Temple and Lehmann bounds for a Cornell potential with a softened coupling for strangeonium in the s wave

In the continuum in three dimensions, H = −2∇² + V(r), in GeV and GeV⁻¹, for two quarks of mass 0.5, with V(r) = −0.6(1 − e^(−4r))/r + 0.16r. Bound the lowest level E with ℓ = 0, using N-term polynomials in r times r e^(−0.4r) or in r² times r e^(−0.06r²) as reduced radial functions. Errors are relative to the kinetic energy.

Bounds are rounded outwards (lower ones down, upper ones up), and Temple's parameter ρ is rounded down. Errors and the gap come from the printed numbers.

Temple's bound, E ≥ ⟨H⟩ − σ²/(ρ − ⟨H⟩) with σ² = ⟨H²⟩ − ⟨H⟩², follows from (H − E)(H − ρ) ≥ 0. It needs a ρ above ⟨H⟩ and no higher than the rest of this sector's spectrum. Interval arithmetic shows V ≥ 1.804 − 0.0069255/sinh²(0.15r) − 1.972782 sech²(0.15r). That Pöschl–Teller potential, a constant plus 2[α²s(s − 1)/sinh²(αr) − α²b(b + 1) sech²(αr)] with α = 0.15, s = 0.81 and b = 6.14, adds 2[−α²(b − s − 2n)²] to that constant for n nodes. It therefore has its second level at 1.804 + 2[−(0.15·3.33)²] ≈ 1.3050, so take ρ = 1.3. For reference, node counting gives 0.6392761 < E < 0.6392762, with a kinetic energy near 0.374. The tables give the N-term Ritz upper bound, that state's variance and Temple bound, and Lehmann's lower bound. Brackets give errors from the middle of the node count's interval.

For u = r e^(−0.4r), Hu/u = 1/r − 0.32 + 0.16r + 0.6e^(−4r)/r. ⟨1/r⟩ = 2/5 = 0.4, ⟨r⟩ = 15/4 = 3.75 and ⟨e^(−4r)/r⟩ = 1/90 ≈ 0.0111111, so ⟨H⟩ ≈ 0.686667. The square is 1/r² − 0.64/r + 0.4224 − 0.1024r + 0.0256r² + 1.2e^(−4r)/r² − 0.384e^(−4r)/r + 0.192e^(−4r) + 0.36e^(−8r)/r², so ⟨H²⟩ ≈ 0.32000 − 0.25600 + 0.42240 − 0.38400 + 0.48000 + 0.06400 − 0.00427 + 0.00089 + 0.01047 ≈ 0.65349 and σ² ≈ 0.18198. Temple subtracts 0.18198/0.61333 ≈ 0.2967.
With u normalized and ru added, the matrices of 1, H and H² are S ≈ [[1, 3.75], [3.75, 18.75]], H ≈ [[0.686667, 2.80278], [2.80278, 18.5017]] and G ≈ [[0.653495, 1.99997], [1.99997, 23.0607]]. From the unrounded entries, Ritz's equation is λ² − 2.20926λ + 1.03445 ≈ 0. Lehmann's bound, the best Temple bound in the span, is the root below ρ of det(G − ρH − λ(H − ρS)), here λ² − 6.93681λ + 3.56214 ≈ 0.
N | Ritz | its σ² | its Temple bound | Lehmann
1 | 0.6867 (13%) | 0.182 | 0.389 (67%) | 0.389 (67%)
2 | 0.674 (9.3%) | 0.2963 | 0.200 (117%) | 0.558 (22%)
3 | 0.655 (4.2%) | 0.0923 | 0.511 (34%) | 0.6294 (2.6%)
4 | 0.6414 (0.57%) | 0.00693 | 0.6308 (2.3%) | 0.6371 (0.58%)
6 | 0.639547 (0.072%) | 0.002013 | 0.6364 (0.77%) | 0.63841 (0.23%)
8 | 0.639299 (0.0061%) | 0.00106 | 0.6376 (0.45%) | 0.63869 (0.16%)
At N = 8 (0.1 s), the Ritz state's innermost 1% of probability carries 90% of σ², and its outermost 1% carries 4%. The node count's ρ = 1.365 would take Lehmann's bound to 0.63889 (0.10%).

For u = r e^(−0.06r²), Hu/u = −0.6/r + 0.72 + 0.16r − 0.0288r² + 0.6e^(−4r)/r. ⟨1/r⟩ = 0.4√3/√π ≈ 0.390882, ⟨r⟩ = 10√3/(3√π) ≈ 3.25735, ⟨r²⟩ = 25/2 = 12.5 and ⟨e^(−4r)/r⟩ ≈ 0.00561734, so ⟨H⟩ ≈ 0.650017. The square is 0.36/r² − 0.864/r + 0.3264 + 0.26496r − 0.015872r² − 0.009216r³ + 0.00082944r⁴ − 0.72e^(−4r)/r² + 0.864e^(−4r)/r + 0.192e^(−4r) − 0.03456r e^(−4r) + 0.36e^(−8r)/r², so ⟨H²⟩ ≈ 0.086400 − 0.337722 + 0.326400 + 0.863067 − 0.198400 − 0.500329 + 0.216000 − 0.016643 + 0.004853 + 0.000517 − 0.000066 + 0.004206 ≈ 0.44828 and σ² ≈ 0.02576. Temple subtracts 0.02576/0.6500 ≈ 0.03963.
Adding r²u gives S ≈ [[1, 12.5], [12.5, 260.417]], H ≈ [[0.650017, 8.233], [8.233, 253.334]] and G ≈ [[0.448283, 5.77214], [5.77214, 293.77]]. From the unrounded entries, Ritz's equation is λ² − 2.08113λ + 0.930138 ≈ 0. Lehmann's is λ² − 2.49055λ + 1.14778 ≈ 0.
N | Ritz | its σ² | its Temple bound | Lehmann
1 | 0.6501 (2.9%) | 0.0258 | 0.610 (7.8%) | 0.610 (7.8%)
2 | 0.650 (2.9%) | 0.0258 | 0.610 (7.8%) | 0.610 (7.8%)
3 | 0.6423 (0.81%) | 0.0143 | 0.620 (5.2%) | 0.625 (3.8%)
4 | 0.64138 (0.56%) | 0.01211 | 0.622 (4.6%) | 0.625 (3.8%)
6 | 0.64016 (0.24%) | 0.00781 | 0.628 (3.0%) | 0.6298 (2.5%)
8 | 0.63975 (0.13%) | 0.00561 | 0.6312 (2.2%) | 0.6321 (1.9%)
At N = 8 (2.1 s), the Ritz state's innermost 1% of probability carries 58% of σ², and its outermost 1% carries 4%.

With ρ = 1.3, the tables give at best 0.63869 ≤ E ≤ 0.639299, a gap of 0.16%.